Anisotropic two-photon Rabi model with a Kerr term: lowest level of a sector

A doublet (σz = ±1, σ₊ = σ₋† = |↑⟩⟨↓|) couples to an untruncated oscillator a. In units of a's quantum,
H = a†a + 1.5σz + 0.25a†²a² + 0.2(a²σ₊ + a†²σ₋) + 0.25(a†²σ₊ + a²σ₋).
Enclose the lowest energy E among the states that H connects to |0,↓⟩ (no quanta).

Bounds are rounded outwards (lower ones down, upper ones up). Gaps, misses and percentage errors come from the printed numbers.

a²σ₊ annihilates |0,↓⟩, and a†²σ₊ and a†²σ₋ alternately generate |0,↓⟩, |2,↑⟩, |4,↓⟩, |6,↑⟩, |8,↓⟩, …. In this chain d(n) = ⟨n|H|n⟩ and β(n) = ⟨n−1|H|n⟩², counting sites from 0.
|4j,↓⟩: d(2j) = 4j − 1.5 + 0.25(4j)(4j−1) = 4j² + 3j − 1.5, β(2j) = 0.04(4j)(4j−1).
|4j+2,↑⟩: d(2j+1) = (4j+2) + 1.5 + 0.25(4j+2)(4j+1) = 4j² + 7j + 4, β(2j+1) = 0.0625(4j+2)(4j+1).
Thus d = −1.5, 4, 5.5, 15, 20.5, 34, 43.5, 61, … and β = 0, 0.125, 0.48, 1.875, 2.24, 5.625, 5.28, 11.375, ….

For any weight q > 0, a link can lower the energy by at most qψ(n)² + (β/q)ψ(n−1)², by a completed square. So H ≥ diag R, with R(n) = d(n) − q(n) − β(n+1)/q(n+1) and q(0) = 0. The weights q(2j) = 4j and q(2j+1) = 2.5(4j+2) give
R(2j) = 4j² + 3j − 1.5 − 4j − 0.025(4j+1) = 4j² − 1.1j − 1.525,
R(2j+1) = 4j² + 7j + 4 − 2.5(4j+2) − 0.04(4j+3) = 4j² − 3.16j − 1.12.
So R = −1.525, −1.12, 1.375, −0.28, 12.275, … and E ≥ R(0) = −1.525.

Now keep sites 0 to 3 exact. For the tail, q(2j) = 1.6(4j) and q(2j+1) = 2.5(4j+2) give
R(2j) = 4j² + 3j − 1.5 − 1.6(4j) − 0.025(4j+1) = 4j² − 3.5j − 1.525,
R(2j+1) = 4j² + 7j + 4 − 2.5(4j+2) − 0.025(4j+3) = 4j² − 3.1j − 1.075.
Beyond site 3, R(n) ≥ R(4) = 7.475 ≥ x = −1.5231, so there the pivots of H − x, eliminated inwards by p(n) = d(n) − x − β(n+1)/p(n+1), are at least q(n). From q(4) = 12.8, rounding down:
p(3): 16.5231 − 2.24/12.8 → 16.3481
p(2): 7.0231 − 1.875/16.3481 → 6.9084
p(1): 5.5231 − 0.48/6.9084 → 5.4536
p(0): 0.0231 − 0.125/5.4536 → 0.0001
All are positive, so E ≥ −1.5231. The state ψ = (200, −13, 1) has Σψ² = 40170 and Σdψ² = −60000 + 676 + 5.5 = −59318.5, and the links subtract 2(2600√0.125 + 13√0.48) ≥ 1856.4, so ⟨H⟩ ≤ (−59318.5 − 1856.4)/40170 ≤ −1.5229.

The coupling lowers the level by S = d(0) − E ≈ 0.0229. Each row is a separate certificate, whose pivots keep more digits than the worked ones.
last site kept | lower (pivots) | upper (chain cut there) | gap/S | time
1 | −1.52295 | −1.52263 | 0.014 | 4 ms
2 | −1.5229218 | −1.5229165 | 2.3e-4 | 4 ms
3 | −1.522921317 | −1.522921265 | 2.3e-6 | 4 ms

The bound −1.525 misses by 9.1% of S, of which 87% is ⟨R⟩ − R(0) and 13% the dropped squares. Uncertified, ⟨a†a⟩ ≈ 0.00854 and ⟨σz⟩ ≈ −0.992.

Second-order perturbation theory about site 0 gives −1.5 − 0.125/5.5 ≈ −1.5227273, which is too high by 0.85% of S. Fourth order adds (0.125/5.5²)(0.125/5.5 − 0.48/7) ≈ −0.0001894, and the sum, −1.5229167, is too high by 0.020% of S. Without the odd links (rotating-wave approximation) the lowest level is the unpaired |0,↓⟩, at −1.5, which is too high by 100% of S.

With the couplings scaled by λ, new round weights, and the miss and S taken from each row's upper bound:
λ | bound from the least R | E | its miss/S
0.25 | −1.50313 | [−1.50143, −1.50142] | 120%
0.5 | −1.506250 | [−1.505694, −1.505693] | 9.8%
1.5 | −1.55625 | [−1.55215, −1.55214] | 7.9%
2 | −1.60000 | [−1.59426, −1.59425] | 6.1%
3 | −1.725000 | [−1.724019, −1.724018] | 0.44%